Raising a lower bound with T1 and T2 operators, a few at a time: 5 electrons in 5 orbitals of the cyclohexadienyl radical with its C5–H11 bond stretched to 2.55 Å

The cyclohexadienyl radical (C₆H₇, SMILES C1=C[CH]C=CC1, with its heavy atoms numbered from the left), with its C5–H11 bond stretched from 1.08 to 2.55 Å. Bond lengths in Å: C1–C2 1.36. We keep 5 electrons in 5 localized ROHF/6-31G orbitals of the doublet, and freeze the other 38. Filled in the mean field: 1 = σ(C5–H11), 2 = π(C1–C2). Half filled: 3 = p(C1) − p(C3) + p(C5). Empty: 4 = π*(C1–C2), 5 = σ*(C5–H11).

Let a_p and b_p remove an up and a down electron from orbital p, and E_pq = a_p†a_q + b_p†b_q. Then H = Σ h_pq E_pq + ½ Σ (pq|rs) (E_pq E_rs − δ_qr E_ps) is defined by these rounded integrals, with h_pq = h_qp and (pq|rs) = (qp|rs) = (rs|pq). Any others are set to zero. That can drop small repulsion integrals, apart from their mean field, which we add to h. With that and the rounding, this H is only a model of the active space. Energies are in millihartree.
h11 = −1186, h22 = −1371, h33 = −1155, h44 = −999, h55 = −1089, h15 = −105, h23 = 20, h24 = 31, h34 = −21
(11|11) = 412, (11|22) = 136, (11|33) = 179, (11|44) = 136, (11|55) = 419, (22|22) = 414, (22|33) = 291, (22|44) = 430, (22|55) = 156, (33|33) = 341, (33|44) = 300, (33|55) = 213, (44|44) = 469, (44|55) = 156, (55|55) = 474
(13|13) = 4, (15|15) = 169, (23|23) = 57, (24|24) = 110, (34|34) = 56, (35|35) = 5
(11|15) = −23, (11|23) = −9, (11|24) = 10, (11|34) = −6, (22|15) = 35, (22|23) = 33, (22|24) = −39, (22|34) = 29, (33|15) = 59, (33|23) = −35, (33|24) = 15, (33|34) = −34, (44|15) = 35, (44|23) = 38, (44|24) = −41, (44|34) = 35, (55|15) = 35, (55|23) = −13, (55|24) = 12, (55|34) = −10
(13|35) = 4, (15|23) = −6, (15|24) = 4, (15|34) = −5, (23|24) = 25, (23|34) = 53, (24|34) = 29

E₀ is the lowest energy of this finite-basis H for 5 electrons with total spin 1/2. ⟨H⟩ is linear in the moments γ_pq = ⟨E_pq⟩ and Γ(pq|rs) = ⟨E_pq E_rs⟩ − δ_qr γ_ps, the spin-free one- and two-electron reduced density matrices (RDMs). As H is real, we can take the state to be real, with γ_pq = γ_qp and Γ(pq|rs) = Γ(rs|pq) = Γ(qp|sr). Minimizing ⟨H⟩ over all values of the moments that meet a chosen set of necessary conditions is a semidefinite program, and gives a lower bound (the variational 2-RDM method, or bootstrap).

Our operators are the excitations E_pq, the triplet excitations M_pq = √6 b_p†a_q, the singlet pairs S_pq = b_q a_p + b_p a_q, the triplet pairs T_pq = √6 a_q a_p, the hole pairs S† and T†, and c_p = √2 a_p and c†. The square roots only clear fractions. Averaging a state over all directions of its spin leaves γ and Γ unchanged, so we always do so, for trial states too. Then γ and Γ determine the averages of our operators' products, through ⟨a_p†a_q⟩ = γ_pq/2, ⟨a_p†b_r†b_s a_q⟩ = [2Γ(pq|rs) + Γ(ps|rq)]/6 and ⟨a_p†a_r†a_s a_q⟩ = [Γ(pq|rs) − Γ(ps|rq)]/6, and the same with a and b exchanged.

The N-representability conditions that we impose are:
- Sum rules, two for the number of electrons and one for the total spin: Σ γ_pp = 5, Σ_r Γ(pq|rr) = 4γ_pq and Σ Γ(pq|qp) = −4.
- The square O†O has ⟨O†O⟩ ≥ 0 for every real combination O of the operators in a chosen basis, so that their moment matrix ⟨A†B⟩ is positive semidefinite. It has a block for each type of operator, and the constant 1 counts as type E. Complete blocks give the P (S, T), Q (S†, T†) and G (E, M) conditions.

For a cubic operator O, the three-body terms cancel in the anticommutator {O†, O} = O†O + OO†, which we take as its square. So ⟨{O†, O}⟩ ≥ 0 is one more condition on the same moments (Erdahl). Cubic operators in the basis get blocks of their own, with entries ⟨{A†, B}⟩. The blocks Ec and Ma hold the products E_pq c_r (spin 1/2) and M_pq a_r (spin 3/2), and if complete they give the T2 condition. Sc and Ta hold S_pq c_r (spin 1/2) and T_pq a_r (spin 3/2), and give T1. Not all are independent, as S_pq c_r + S_qr c_p + S_rp c_q = 0. As in the T2′ condition, block Ec can also take linear operators L′ and L″, through ⟨(O + L′)†(O + L′) + (O + L″)(O + L″)†⟩ ≥ 0.

This H is small enough to diagonalize, so we do that first. To make a trial state, we take the main kets of the exact lowest state, and optimize and round their amplitudes. This trial state, which we don't normalize, gives an upper bound. In its kets, pq creates the singlet pair a_p†b_q† + a_q†b_p†, pp creates a_p†b_p†, and a lone p creates a_p†.
ψ = 200|11 22 3⟩ − 75|22 55 3⟩ + 29|11 34 2⟩ − 29|11 44 3⟩ + 17|15 22 3⟩ + 14|11 24 3⟩ + 13|22 35 1⟩ − 11|34 55 2⟩ + 11|44 55 3⟩ + 8|11 44 2⟩ + 7|11 22 4⟩ + 7|11 33 4⟩ + 6|11 33 2⟩ − 5|24 55 3⟩ − 3|22 55 4⟩ − 3|33 55 4⟩ − 3|44 55 2⟩ + 2|13 44 5⟩ − 2|33 55 2⟩ − |12 34 5⟩ + |15 22 4⟩ + |15 34 2⟩
Its energy is U ≈ −4113.665, and its correlation energy, counted from its first ket, is 94. The orbitals hold 1.75, 1.93, 1.00, 0.08 and 0.25 electrons, each rounded separately. By the gap we mean U minus the lower bound, and by a gain or loss a rise or fall of the lower bound. We also use E₀ to judge our progress and decide when to stop.

We start with every linear and quadratic operator in the basis. The bound is then −4118.30.

At each step we look for single operators or small groups that would rule out the current minimizer, and shortlist them, mainly by cheap estimates that use ψ. We try each candidate by solving again, and keep the one that raises the bound most per operator. Those that we show or work through are picked afterwards: the winner, and a sample that favours large gains and violations. Choices are made before rounding, and ties or very near ties are broken arbitrarily. Gains, losses and computed bounds follow from the rounded gaps, so a very small gain or loss shows as zero. Moments, matrix entries, weights and other diagnostics are each rounded from unrounded values, so they can disagree in the last digits, or show as zero when small. Numbers are computed in floating point unless they are called proved. Proved bounds are rounded outwards, and the windows between them come from the printed numbers, as do percentages. By the minimizer we mean the optimal moments, taken near their analytic centre if they aren't unique.

If a square averages to −v at the minimizer, forcing it up to zero should raise the bound by about kv²/2, where k is its stiffness. A new operator often gains more than that, since it allows other squares too. One extra solve gives the stiffness of every square: 1/k = gᵀ(∇²Φ)⁻¹g, where g is the gradient of that average with respect to the independent moments, and Φ = −μ Σ log det is the interior-point solver's barrier, summed over the blocks and scalar inequalities, at the central path's point with μ = gap/200.

Step 1. The gap is 4.63. We try 22 candidates, and show 10.
The off-diagonal moments that lower the minimizer's energy most, relative to ψ, are Γ(23|34) = −0.258 (−0.233 in ψ; coefficient 106 in ⟨H⟩, counting every term with this moment), Γ(24|24) = −0.297 (−0.274 in ψ; coefficient 110 in ⟨H⟩), Γ(22|23) = −0.067 (−0.035 in ψ; coefficient 66 in ⟨H⟩) and Γ(23|42) = −0.070 (−0.040 in ψ; coefficient 50 in ⟨H⟩).
add | lowest eigenvector of the enlarged matrix | eigenvalue −v | eigenvector's square in ψ | k | kv²/2 | gain
E13c5, E53c5, E55c3 | 0.9 E53c5 + 0.4 E55c3 + 0.1 E13c5 | −0.14 | 0.021 | 100 | 1.0 | 0.45
E31c1, E31c5, E35c1 | 0.8 E35c1 − 0.6 E31c5 + 0.2 E31c1 | −0.27 | 0.013 | 77 | 2.8 | 1.63
E35c1 | E35c1 | −0.15 | 0.004 | 59 | 0.66 | 0.37
M22a3 | M22a3 | −0.10 | 0.040 | 330 | 1.7 | 0.85
M22a4, M32a3 | M22a4 − 0.2 M32a3 | −0.073 | 0.051 | 840 | 2.2 | 0.92
S11c3, S13c5, S35c1 | 0.8 S35c1 − 0.6 S13c5 − 0.1 S11c3 | −0.29 | 0.023 | 64 | 2.7 | 1.65
S13c5, S15c3 | 0.8 S13c5 + 0.6 S15c3 | −0.083 | 0.0074 | 280 | 1.0 | 0.64
S13c5, S35c1, S55c3 | 0.8 S35c1 − 0.6 S13c5 + 0.1 S55c3 | −0.30 | 0.023 | 65 | 2.9 | 1.67
S35c1 | S35c1 | −0.15 | 0.004 | 56 | 0.63 | 0.41
T23a4 | T23a4 | −0.13 | 0 | 370 | 3.1 | 1.93
We keep T23a4.

The dual solution is a certificate: it writes ⟨H⟩ as the bound plus nonnegative terms, such as weighted squares. A term's slack is its value in ψ, so the slacks add up to the gap and show where the bound, or ψ, falls short. In a tight certificate, an operator's square can therefore have a large weight only if the operator nearly annihilates ψ. A certificate's split into squares isn't unique, so squares that we quote in different places can come from different splits.

Step 2. The gap is 2.702. We try 22 candidates, and show 13.
Terms with most slack, taking at most one from each block: the square of M24 + 0.18 M15 − 0.16 M33 − 0.15 M42 + … with weight 82 has 0.7; the square of E22 + 0.99 E44 + 0.94 E11 − 3.85 + … with weight 59 has 0.5; the square of S23† + 0.8 S22† + 0.63 S33† + 0.35 S34† + … with weight 16 has 0.27.
(a) The minimizer has Γ(35|53) = −0.17 (−0.13 in ψ; coefficient 5 in ⟨H⟩) and Γ(13|35) = −0.27 (−0.14 in ψ; coefficient 8 in ⟨H⟩). For A = E35c1, B = E31c5 and C = E35c5,
⟨{A†, A}⟩ = 2γ33 − Γ(11|33) + Γ(11|55) + 2Γ(35|53) = −0.08
⟨{A†, B}⟩ = −γ33 − Γ(13|31) + Γ(15|51) − Γ(35|53) = 0.03, ⟨{B†, B}⟩ = 2γ33 + Γ(11|55) + 2Γ(13|31) − Γ(33|55) = 0.04
⟨{A†, C}⟩ = −Γ(13|35) − Γ(15|33) + Γ(15|55) = 0.18, ⟨{B†, C}⟩ = Γ(13|35) + Γ(15|55) = −0.31, ⟨{C†, C}⟩ = γ33 − Γ(33|55) + Γ(55|55) = 1.00
So O = A − 0.7B − 0.3C has ⟨{O†, O}⟩ = −0.25, against 0.024 in ψ.
Adding E31c5, E35c1 and E35c5 would give the enlarged matrix the lowest eigenvalue −0.16, whose eigenvector's square has stiffness 70, which suggests a gain of 0.90. They gain 0.342, and separately they gain 0.000, 0.124 and 0.000.
(b) The minimizer has Γ(13|35) = −0.27 (−0.14 in ψ; coefficient 8 in ⟨H⟩) and γ11 = 1.733 (1.745 in ψ). For A = M11a5 and B = M31a3,
⟨{A†, A}⟩ = 3γ11 − 3Γ(11|11) − Γ(11|55) − 2Γ(15|51) = 0.047
⟨{A†, B}⟩ = −2Γ(13|35) − Γ(15|33) = 0.49, ⟨{B†, B}⟩ = 3γ33 − Γ(11|33) − 2Γ(13|31) − 3Γ(33|33) = 2.96
So O = A − 0.2B has ⟨{O†, O}⟩ = −0.031, against 0.050 in ψ.
Adding M11a5 and M31a3 would give eigenvalue −0.032 and stiffness 560, so we expect 0.29. They gain 0.325, though neither helps alone.
(c) The minimizer has Γ(13|35) = −0.27 (−0.14 in ψ; coefficient 8 in ⟨H⟩) and Γ(35|53) = −0.17 (−0.13 in ψ; coefficient 5 in ⟨H⟩). For A = E35c1, B = E31c5 and C = E31c1,
⟨{A†, A}⟩ = 2γ33 − Γ(11|33) + Γ(11|55) + 2Γ(35|53) = −0.08
⟨{A†, B}⟩ = −γ33 − Γ(13|31) + Γ(15|51) − Γ(35|53) = 0.03, ⟨{B†, B}⟩ = 2γ33 + Γ(11|55) + 2Γ(13|31) − Γ(33|55) = 0.04
⟨{A†, C}⟩ = Γ(11|15) + Γ(13|35) = −0.18, ⟨{B†, C}⟩ = Γ(11|15) − Γ(13|35) − Γ(15|33) = 0.31, ⟨{C†, C}⟩ = γ33 + Γ(11|11) − Γ(11|33) = 0.96
So O = A − 0.7B + 0.4C has ⟨{O†, O}⟩ = −0.27, against 0.059 in ψ.
Adding E31c1, E31c5 and E35c1 would give eigenvalue −0.16 and stiffness 68, so we expect 0.87. They gain 0.348, and separately they gain 0.000, 0.000 and 0.124.
Gains from other candidates: E13c3 → 0.009; E35c1 → 0.124; S11c3, S13c5 and S35c1 → 0.344; S13c5, S35c1 and S55c3 → 0.352; S33c5 → 0.009; S35c1 → 0.126; S55c1 → 0.013; T12a4 → 0.003; T12a5 → 0.011; T14a5 → 0.003.
We keep M11a5 and M31a3. To see why M11a5 and M31a3 go together, note that M11a5|22 35 1⟩ = M31a3|11 22 3⟩. These kets have amplitudes 13 and 200 in ψ, so they cancel in M11a5 − 0.065 M31a3. Its square averages to 0.0049 in ψ, against 0.022 for M11a5 alone. The new certificate has M31a3 in the square of M11a5 − 0.12 M31a3, with weight 16, and its cross terms with M31a3 supply 7.7 of the coefficient 8 of Γ(13|35) in ⟨H⟩.

Step 3. The gap is 2.377. We try 39 candidates, and show 6.
Slack in each block or other part of the certificate, leaving out any that rounds to zero: E 0.69, M 0.96, S 0.27, S† 0.29, Ma 0.17.
Gains from some candidates: E35c1 → 0.040; E53c5 and E55c3 → 0.038; M41a5 → 0.036; S13c5 and S15c3 → 0.163; S24c1 → 0.011; T12a5 → 0.025.
A larger group can help where its members can't. So when progress is slow, we may also add many of a block's operators at once, and repeatedly drop those that the certificate needs least. Of the groups along the way that are small enough for one step (never over 14) and keep over 15% of the gain that the pruning starts with, we take the one that gains most per operator. Blocks that are hardly violated or lack fewer than four operators are left out. A dash means that the operators added gain too little to be worth pruning, or that pruning left no such group. In block Ec the pruning starts from only 64 of the missing operators.
block | lowest eigenvalue if complete | missing operators | gain from all | group left by pruning | its gain | per operator
Ec | −0.20 | 135 | 2.262 | E22c3, E23c2, E23c4, E24c3, E32c2, E34c2, E34c4, E43c2 | 0.562 | 0.070
Ma | −0.079 | 48 | 0.700 | M11a3, M22a3, M22a4, M23a4, M32a3, M42a3, M43a4, M53a5 | 0.432 | 0.054
Sc | −0.27 | 50 | 2.124 | S22c3, S23c4, S34c2, S44c3 | 1.351 | 0.338
Ta | −0.027 | 9 | 0.092 | – | – | –
We keep S22c3, S23c4, S34c2 and S44c3.

Step 4. The gap is 1.026. We try 50 candidates, and show 7.
Terms with most slack: the square of E44 + 0.99 E22 + 0.77 E34 − 2.61 + … with weight 35 has 0.28; the square of M55 + 0.92 M11 + 0.58 M22 + 0.57 M44 + … with weight 2.0 has 0.25.
Off the diagonal, the energy is lowered most by Γ(34|55) = 0.06 (0.01 in ψ; coefficient −20 in ⟨H⟩), Γ(15|51) = −0.006 (−0.001 in ψ; coefficient 169 in ⟨H⟩), Γ(13|35) = −0.21 (−0.14 in ψ; coefficient 8 in ⟨H⟩) and Γ(23|55) = 0.008 (−0.012 in ψ; coefficient −26 in ⟨H⟩).
The minimizer has γ55 = 0.260 (0.255 in ψ) and Γ(14|41) = −0.049 (−0.065 in ψ; coefficient 0 in ⟨H⟩). For A = T14a5,
⟨{A†, A}⟩ = 6 − 3γ11 − 3γ44 − 3γ55 + Γ(11|44) + Γ(11|55) − Γ(14|41) − Γ(15|51) + Γ(44|55) − Γ(45|54) = −0.009
So O = A has ⟨{O†, O}⟩ = −0.0090, against 0.011 in ψ.
Adding T14a5 would give eigenvalue −0.011 and stiffness 19, so we expect 0.001. It gains 0.011.
Other candidates:
add | eigenvector | −v | in ψ | k | kv²/2 | gain
E35c1 | E35c1 | −0.17 | 0.004 | 7.8 | 0.11 | 0.043
M21a5 | M21a5 | −0.010 | 0.011 | 330 | 0.017 | 0.014
M51a5 | 0.9 M11a5 + 0.4 M51a5 − 0.1 M31a3 | −0.011 | 0.021 | 490 | 0.030 | 0.044
S22c4 | 0.9 S22c4 − 0.4 S23c4 − 0.08 S22c3 + … | −0.0029 | 0.00029 | 1800 | 0.008 | 0.050
S35c1 | S35c1 + … | −0.17 | 0.004 | 7.8 | 0.11 | 0.043
T12a5 | T12a5 + … | −0.019 | 0.011 | 340 | 0.061 | 0.042
We keep S22c4, which takes three electrons from π(C1–C2) and π*(C1–C2). Since S22c4 takes an electron from the nearly empty π*(C1–C2), and its adjoint puts an electron into the nearly full π(C1–C2), both nearly annihilate ψ, and its square averages to only 0.010 there. The new certificate has S22c4 in the square of S22c4 − 0.4 S34c2 − 0.08 S44c3 − 0.04 S23c4 + …, with weight 35, and its cross terms with S22c4 supply 46 of the coefficient 66 of Γ(22|23) in ⟨H⟩.

Step 5. The gap is 0.976. We try 48 candidates, and show 9.
The minimizer has Γ(35|53) = −0.23 (−0.13 in ψ; coefficient 5 in ⟨H⟩) and Γ(13|35) = −0.21 (−0.14 in ψ; coefficient 8 in ⟨H⟩). For A = M51a5, B = M11a5, C = M31a3 and D = M33a5,
⟨{A†, A}⟩ = 3γ55 − Γ(11|55) − 2Γ(15|51) − 3Γ(55|55) = 0.043
⟨{A†, B}⟩ = 3γ15 − 3Γ(11|15) − 3Γ(15|55) = 0, ⟨{B†, B}⟩ = 3γ11 − 3Γ(11|11) − Γ(11|55) − 2Γ(15|51) = 0.044
⟨{A†, C}⟩ = −Γ(33|55) − 2Γ(35|53) = 0.181, ⟨{B†, C}⟩ = −2Γ(13|35) − Γ(15|33) = 0.358, ⟨{C†, C}⟩ = 3γ33 − Γ(11|33) − 2Γ(13|31) − 3Γ(33|33) = 2.91
⟨{A†, D}⟩ = −2Γ(13|35) − Γ(15|33) = 0.36, ⟨{B†, D}⟩ = −Γ(11|33) − 2Γ(13|31) = −0.08, ⟨{C†, D}⟩ = 2Γ(13|35) + Γ(15|33) = −0.36, ⟨{D†, D}⟩ = 3γ33 − 3Γ(33|33) − Γ(33|55) − 2Γ(35|53) = 3.17
So O = A + 0.7B − 0.2C − 0.1D has ⟨{O†, O}⟩ = −0.035, against 0.065 in ψ.
Adding M33a5 and M51a5 would give eigenvalue −0.026 and stiffness 510, so we expect 0.17. They gain 0.278, and separately they gain 0.006 and 0.043.
Other candidates:
add | eigenvector | −v | in ψ | k | kv²/2 | gain
E35c1 | E35c1 | −0.16 | 0.004 | 7.9 | 0.10 | 0.042
M21a5 | M21a5 | −0.0079 | 0.011 | 340 | 0.011 | 0.010
M44a5 | 0.9 M11a5 + 0.4 M44a5 − 0.1 M31a3 | −0.010 | 0.023 | 110 | 0.006 | 0.027
M51a5 | 0.9 M11a5 + 0.5 M51a5 − 0.1 M31a3 | −0.011 | 0.022 | 490 | 0.030 | 0.043
S23c5, S24c5, S34c5 | S24c5 − 0.3 S23c5 − 0.1 S34c5 | −0.030 | 0.015 | 270 | 0.12 | 0.083
S35c1 | S35c1 + … | −0.17 | 0.004 | 7.9 | 0.11 | 0.042
S44c2 | 0.9 S44c2 − 0.4 S34c2 + 0.3 S22c4 − 0.09 S23c4 + … | −0.0026 | 0.00013 | 2900 | 0.010 | 0.054
T12a5 | T12a5 + … | −0.020 | 0.011 | 360 | 0.072 | 0.048
We keep M33a5 and M51a5. The new certificate has M33a5 in the square of M51a5 + 0.93 M11a5 − 0.11 M31a3 − 0.1 M33a5, with weight 9.5, and its cross terms with M33a5 supply 3.4 of the coefficient 4 of Γ(13|31) in ⟨H⟩.

Step 6. The gap is 0.698. We try 52 candidates, and show 14.
Slack by part: E 0.43, M 0.05, S 0.03, S† 0.03, Ma 0.13, Sc 0.03.
(a) The minimizer has Γ(35|53) = −0.18 (−0.13 in ψ; coefficient 5 in ⟨H⟩). For A = S35c1,
⟨{A†, A}⟩ = 4 − 2γ11 − 2γ33 − 2γ55 + Γ(11|33) + Γ(11|55) + 2Γ(33|55) + 2Γ(35|53) = −0.066
So O = A has ⟨{O†, O}⟩ = −0.066, against 0.0038 in ψ.
Adding S35c1 would give eigenvalue −0.066 and stiffness 15, so we expect 0.033. It gains 0.033.
(b) The minimizer has Γ(22|34) = 0.093 (0.082 in ψ; coefficient 58 in ⟨H⟩) and γ44 = 0.0762 (0.0751 in ψ). For A = S44c2, B = S34c2 and C = S44c3,
⟨{A†, A}⟩ = 8 − 4γ22 − 8γ44 + 4Γ(22|44) + 4Γ(44|44) = 0.0070
⟨{A†, B}⟩ = −4γ34 + 2Γ(22|34) + 4Γ(34|44) = 0.0023, ⟨{B†, B}⟩ = 4 − 2γ22 − 2γ33 − 2γ44 + Γ(22|33) + Γ(22|44) + 2Γ(33|44) + 2Γ(34|43) = 0.092
⟨{A†, C}⟩ = −4γ23 + 4Γ(23|44) = 0.099, ⟨{B†, C}⟩ = 2γ24 + 2Γ(23|34) − 2Γ(24|44) = −0.479, ⟨{C†, C}⟩ = 8 − 4γ33 − 8γ44 + 4Γ(33|44) + 4Γ(44|44) = 3.84
So O = A − 0.4B − 0.08C has ⟨{O†, O}⟩ = −0.0020, against 0.00047 in ψ.
Adding S44c2 would give eigenvalue −0.0024 and stiffness 5700, so we expect 0.016. It gains 0.049.
Gains from other candidates: E31c5, E35c1 and E35c5 → 0.057; E35c1 → 0.032; E53c3 → 0.027; M12a4 → 0.000; M21a3 → 0.000; M41a5 → 0.010; S23c1, S33c1 and S34c1 → 0.077; S33c1 and S34c1 → 0.040; S33c4 → 0.041; S55c1 → 0.001; T12a5 → 0.012; T13a5 → 0.000.
We keep S44c2, which takes three electrons from π(C1–C2) and π*(C1–C2). Since S44c2 takes an electron from the nearly empty π*(C1–C2), and its adjoint puts an electron into the nearly full π(C1–C2), both nearly annihilate ψ, and its square averages to only 0.0093 there. The new certificate has S44c2 in the square of S22c4 + 0.68 S44c2 − 0.42 S23c4 − 0.27 S34c2 + …, with weight 26, and its cross terms with S44c2 supply 29 of the coefficient 50 of Γ(23|42) in ⟨H⟩.

Step 7. The gap is 0.649. We try 52 candidates, and show 10.
Terms with most slack: the square of E44 + 0.99 E22 + 0.57 E34 − 2.1 + … with weight 69 has 0.25; the square of M51a5 + 0.99 M11a5 − 0.12 M31a3 − 0.1 M33a5 with weight 8.9 has 0.13.
The minimizer has Γ(13|52) = −0.015 (0.000 in ψ; coefficient 0 in ⟨H⟩) and Γ(33|44) = 0.0696 (0.0720 in ψ). For A = S34c2, B = S14c5, C = S22c3 and D = S44c3,
⟨{A†, A}⟩ = 4 − 2γ22 − 2γ33 − 2γ44 + Γ(22|33) + Γ(22|44) + 2Γ(33|44) + 2Γ(34|43) = 0.0930
⟨{A†, B}⟩ = Γ(13|52) = −0.0145, ⟨{B†, B}⟩ = 4 − 2γ11 − 2γ44 − 2γ55 + 2Γ(11|44) + Γ(11|55) + 2Γ(14|41) + Γ(44|55) = 0.046
⟨{A†, C}⟩ = 2γ24 − 2Γ(22|24) − 2Γ(23|34) − 2Γ(24|33) = 0.481, ⟨{B†, C}⟩ = 0, ⟨{C†, C}⟩ = 8 − 8γ22 − 4γ33 + 4Γ(22|22) + 4Γ(22|33) = 3.87
⟨{A†, D}⟩ = 2γ24 + 2Γ(23|34) − 2Γ(24|44) = −0.481, ⟨{B†, D}⟩ = 2Γ(14|53) = −0.006, ⟨{C†, D}⟩ = 4Γ(24|24) = −1.11, ⟨{D†, D}⟩ = 8 − 4γ33 − 8γ44 + 4Γ(33|44) + 4Γ(44|44) = 3.85
So O = A + 0.3B − 0.1C + 0.1D has ⟨{O†, O}⟩ = −0.0049, against 0.0012 in ψ.
Adding S14c5 would give eigenvalue −0.0047 and stiffness 100, so we expect 0.001. It gains 0.000.
Other candidates:
add | eigenvector | −v | in ψ | k | kv²/2 | gain
E31c5, E35c1, E35c5 | 0.8 E35c1 − 0.5 E31c5 − 0.1 E35c5 | −0.11 | 0.005 | 44 | 0.27 | 0.063
E35c1 | E35c1 | −0.069 | 0.0038 | 15 | 0.036 | 0.035
M21a2 | 0.8 M51a5 + 0.4 M11a5 + 0.3 M21a2 − 0.07 M33a5 + … | −0.0079 | 0.020 | 41 | 0.001 | 0.000
M21a5 | M21a5 | −0.010 | 0.011 | 110 | 0.006 | 0.003
M31a4 | 0.7 M11a5 + 0.7 M51a5 − 0.09 M31a4 − 0.08 M31a3 + … | −0.0039 | 0.012 | 110 | 0.001 | 0.000
M41a5 | M41a5 | −0.018 | 0.011 | 110 | 0.018 | 0.009
S33c1, S34c1 | S33c1 + 0.2 S34c1 | −0.055 | 0.043 | 19 | 0.029 | 0.025
S35c1 | S35c1 − 0.03 S34c2 + 0.03 S23c4 + … | −0.069 | 0.0038 | 15 | 0.036 | 0.036
T12a5 | T12a5 + 0.2 T23a4 | −0.021 | 0.010 | 37 | 0.008 | 0.011
We keep S35c1.

Step 8. The gap is 0.613. We try 52 candidates, and show 15.
(a) The minimizer has Γ(13|31) = −0.891 (−0.858 in ψ; coefficient 4 in ⟨H⟩) and Γ(11|33) = 1.728 (1.744 in ψ). For A = S13c5 and B = S11c3,
⟨{A†, A}⟩ = 4 − 2γ11 − 2γ33 − 2γ55 + 2Γ(11|33) + Γ(11|55) + 2Γ(13|31) + Γ(33|55) = −0.04
⟨{A†, B}⟩ = 2γ15 − 2Γ(11|15) + 2Γ(13|35) = −0.39, ⟨{B†, B}⟩ = 8 − 8γ11 − 4γ33 + 4Γ(11|11) + 4Γ(11|33) = 3.89
So O = A + 0.1B has ⟨{O†, O}⟩ = −0.079, against 0.0079 in ψ.
Adding S11c3 and S13c5 would give eigenvalue −0.10 and stiffness 7.0, so we expect 0.035. They gain 0.028, and separately they gain 0.005 and 0.007.
(b) The minimizer has Γ(33|44) = 0.0696 (0.0720 in ψ) and γ44 = 0.0759 (0.0751 in ψ). For A = S33c4, B = S44c3 and C = S22c3,
⟨{A†, A}⟩ = 8 − 8γ33 − 4γ44 + 4Γ(33|33) + 4Γ(33|44) = −0.003
⟨{A†, B}⟩ = 4γ34 − 4Γ(33|34) − 4Γ(34|44) = 0.14, ⟨{B†, B}⟩ = 8 − 4γ33 − 8γ44 + 4Γ(33|44) + 4Γ(44|44) = 3.85
⟨{A†, C}⟩ = −4Γ(23|24) = 0.10, ⟨{B†, C}⟩ = 4Γ(24|24) = −1.11, ⟨{C†, C}⟩ = 8 − 8γ22 − 4γ33 + 4Γ(22|22) + 4Γ(22|33) = 3.87
So O = A − 0.05B − 0.04C has ⟨{O†, O}⟩ = −0.014, against 0.0005 in ψ.
Adding S33c4 would give eigenvalue −0.015 and stiffness 25, so we expect 0.003. It gains 0.027.
(c) The minimizer has Γ(35|53) = −0.141 (−0.130 in ψ; coefficient 5 in ⟨H⟩) and Γ(11|33) = 1.728 (1.744 in ψ). For A = S35c1 and B = S11c3,
⟨{A†, A}⟩ = 4 − 2γ11 − 2γ33 − 2γ55 + Γ(11|33) + Γ(11|55) + 2Γ(33|55) + 2Γ(35|53) = 0.0011
⟨{A†, B}⟩ = 2γ15 − 2Γ(11|15) − 2Γ(13|35) − 2Γ(15|33) = 0.135, ⟨{B†, B}⟩ = 8 − 8γ11 − 4γ33 + 4Γ(11|11) + 4Γ(11|33) = 3.89
So O = A − 0.03B has ⟨{O†, O}⟩ = −0.0035, against 0.0014 in ψ.
Adding S11c3 would give eigenvalue −0.0036 and stiffness 250, so we expect 0.002. It gains 0.005.
Gains from other candidates: E53c3 → 0.016; M21a3 → 0.000; M21a5 → 0.001; S11c2 → 0.000; S13c5 → 0.007; S15c2 → 0.002; S24c5 → 0.014; S25c1 → 0.000; S33c1 → 0.016; S55c2 → 0.000; T12a5 → 0.001; T14a5 → 0.000.
We keep S33c4. The new certificate has S33c4 in the square of S44c2 + 0.82 S22c4 − 0.75 S34c2 + 0.58 S33c4 − 0.17 S44c3 + …, with weight 8.7, and its cross terms with S33c4 supply −7.1 of the coefficient −42 of γ34 in ⟨H⟩.

Step 9. The gap is 0.586. We try 48 candidates, and show 9.
add | eigenvector | −v | in ψ | k | kv²/2 | gain
E53c3 | E53c3 | −0.013 | 0.0043 | 370 | 0.031 | 0.025
S11c2 | S35c1 − 0.1 S34c2 − 0.06 S33c4 + 0.03 S11c2 + … | −0.0034 | 0.0084 | 100 | 0.001 | 0.000
S13c5 | 0.9 S13c5 − 0.5 S35c1 + 0.04 S33c4 + … | −0.056 | 0.040 | 5.8 | 0.009 | 0.007
S15c2 | 0.8 S35c1 + 0.6 S15c2 + 0.07 S34c2 − 0.06 S23c4 + … | −0.016 | 0.0087 | 13 | 0.002 | 0.000
S23c1, S33c1, S34c1 | 0.9 S33c1 + 0.3 S34c1 + 0.2 S23c1 | −0.11 | 0.024 | 19 | 0.11 | 0.066
S24c5 | S24c5 | −0.012 | 0.0046 | 350 | 0.025 | 0.022
S33c1 | S33c1 | −0.051 | 0.017 | 23 | 0.030 | 0.024
T12a5 | T12a5 − 0.06 T23a4 | −0.020 | 0.011 | 25 | 0.005 | 0.001
T14a5 | 0.7 T23a4 + 0.7 T14a5 | −0.012 | 0.0048 | 7.7 | 0.001 | 0.000
We keep E53c3.

Step 10. The gap is 0.561. We try 69 candidates, and show 5.
Gains from some candidates: S13c5 → 0.007; S13c5 and S55c3 → 0.025; S15c3 → 0.007; S23c1, S33c1 and S34c1 → 0.041; T12a5 → 0.000.
We again add many operators at once and prune them. In block Ec the pruning starts from only 64 of the missing operators.
block | lowest eigenvalue if complete | missing operators | gain from all | group left by pruning | its gain | per operator
Ec | −0.12 | 134 | 0.447 | E11c3, E11c5, E13c1, E15c1, E15c5, E23c1, E23c5, E31c3, E33c1, E34c1, E43c5, E51c1, E53c1, E55c5 | 0.138 | 0.010
Ma | −0.051 | 46 | 0.027 | – | – | –
Sc | −0.14 | 42 | 0.319 | S24c1, S24c5, S33c1, S33c5, S34c1 | 0.207 | 0.041
Ta | −0.023 | 9 | 0.003 | – | – | –
We keep S24c1, S24c5, S33c1, S33c5 and S34c1.

Step 11. The gap is 0.354. We try 51 candidates, and show 6.
add | eigenvector | −v | in ψ | k | kv²/2 | gain
M23a5 | 0.7 M11a5 + 0.7 M51a5 − 0.08 M33a5 − 0.006 M23a5 + … | −0.000089 | 0.0079 | 4300 | <0.001 | 0.000
S13c5 | 0.9 S13c5 − 0.5 S35c1 + … | −0.059 | 0.040 | 5.0 | 0.009 | 0.007
S13c5, S55c3 | 0.9 S13c5 − 0.4 S35c1 − 0.1 S55c3 + … | −0.10 | 0.009 | 5.9 | 0.030 | 0.023
S22c1 | 0.7 S24c1 + 0.6 S24c5 + 0.3 S33c5 + 0.007 S22c1 + … | −0.00035 | 0.00090 | 190000 | 0.012 | 0.016
S44c1 | 0.7 S24c1 + 0.5 S24c5 + 0.4 S33c1 − 0.018 S44c1 + … | −0.00038 | 0.00080 | 180000 | 0.013 | 0.018
T12a5 | T12a5 − 0.08 T23a4 | −0.011 | 0.011 | 18 | 0.001 | 0.001
We keep S44c1, which takes three electrons from σ(C5–H11) and π*(C1–C2). The new certificate has S44c1 in the square of S24c1 + 0.8 S24c5 + 0.53 S33c1 − 0.016 S44c1 + …, with weight 36.

Step 12. The gap is 0.336. We try 51 candidates, and show 6.
add | eigenvector | −v | in ψ | k | kv²/2 | gain
E31c1, E31c5 | E31c5 − 0.2 E31c1 | −0.076 | 0.0071 | 8.7 | 0.025 | 0.016
M44a5 | 0.9 M11a5 + 0.5 M51a5 + 0.2 M44a5 − 0.08 M31a3 + … | −0.0018 | 0.012 | 59 | <0.001 | 0.000
S13c5 | 0.9 S13c5 − 0.5 S35c1 + … | −0.057 | 0.040 | 4.9 | 0.008 | 0.006
S13c5, S55c3 | 0.9 S13c5 − 0.4 S35c1 − 0.1 S55c3 + … | −0.10 | 0.009 | 5.8 | 0.029 | 0.023
S33c2 | 0.8 S33c2 − 0.6 S35c1 + 0.1 S22c4 + 0.05 S44c2 + … | −0.0059 | 0.0016 | 5.5 | <0.001 | 0.017
T12a5 | T12a5 − 0.04 T23a4 | −0.010 | 0.011 | 18 | 0.001 | 0.001
We keep S33c2.

With 21 operators added, the bound is −4113.984 and the gap is 0.319. We stop here, because little is left to gain in this way.

To judge what completing one block would gain, we can add up kv²/2 over the negative eigenvectors that it would have at the last minimizer:
block | lowest eigenvalue | Σ kv²/2 | gain
Ec | −0.11 | 0.12 | 0.205
Ma | −0.036 | 0.021 | 0.018
Sc | −0.13 | 0.038 | 0.077
Ta | −0.010 | 0.002 | 0.004
Completing every cubic block would leave a gap of 0.114.

Call an orbital full if it holds over 1.5 electrons in ψ, empty if under 0.5, and otherwise half-full. This is what the bound loses when a whole class of operators is taken out of the basis, leaving aside the constant and any linear operators:
block | takes electrons from | puts them into | operators | loss
Ec | half-full, half-full | empty | 1 | 0.000
Ma | empty, full | full | 1 | 0.251
Ma | full, half-full | half-full | 1 | 0.227
Ma | empty, half-full | half-full | 1 | 0.270
Ma | empty, full | empty | 1 | 0.182
Sc | full, full, half-full | – | 1 | 0.908
Sc | empty, full, full | – | 2 | 0.223
Sc | empty, full, half-full | – | 4 | 1.535
Sc | empty, empty, full | – | 3 | 0.089
Sc | full, half-full, half-full | – | 2 | 0.215
Sc | empty, half-full, half-full | – | 2 | 0.153
Sc | empty, empty, half-full | – | 1 | 0.879
Ta | empty, full, half-full | – | 1 | 0.552

The sum-of-squares certificate for the conditions that we chose, rounded to rational numbers and verified in exact arithmetic, proves E₀ ≥ −4113.985. These are some of its main squares:
weight | operator | slack
157 | E15 + 0.38 E51 + 0.2 E55 − 0.19 + … | 0.045
51 | E55 + E11 − 0.21 E44 − 1.58 + … | 0.0003
40 | S24c1 + 0.82 S24c5 + 0.53 S33c1 + 0.52 S33c5 + … | 0.057
38 | S23c4 − 0.89 S34c2 + 0.26 S22c4 − 0.25 S44c2 + … | 0.018
17 | S22c4 + 0.58 S33c2 + 0.24 S34c2 − 0.08 S22c3 + … | 0.005
10 | M11a5 + 0.88 M51a5 − 0.1 M33a5 − 0.1 M31a3 | 0.142
The sum E11 + E55 counts the electrons in σ(C5–H11) and σ*(C5–H11) together, and that number fluctuates much less than its parts: its variance is 0 in ψ, against 0.43 for E55 alone.

With the trial state, we have proved −4113.985 ≤ E₀ ≤ −4113.664, a window of 0.321, or 0.34% of ψ's correlation energy. Our earlier diagonalization gave E₀ ≈ −4113.760, so the lower bound is off by 0.225 and the upper by 0.096.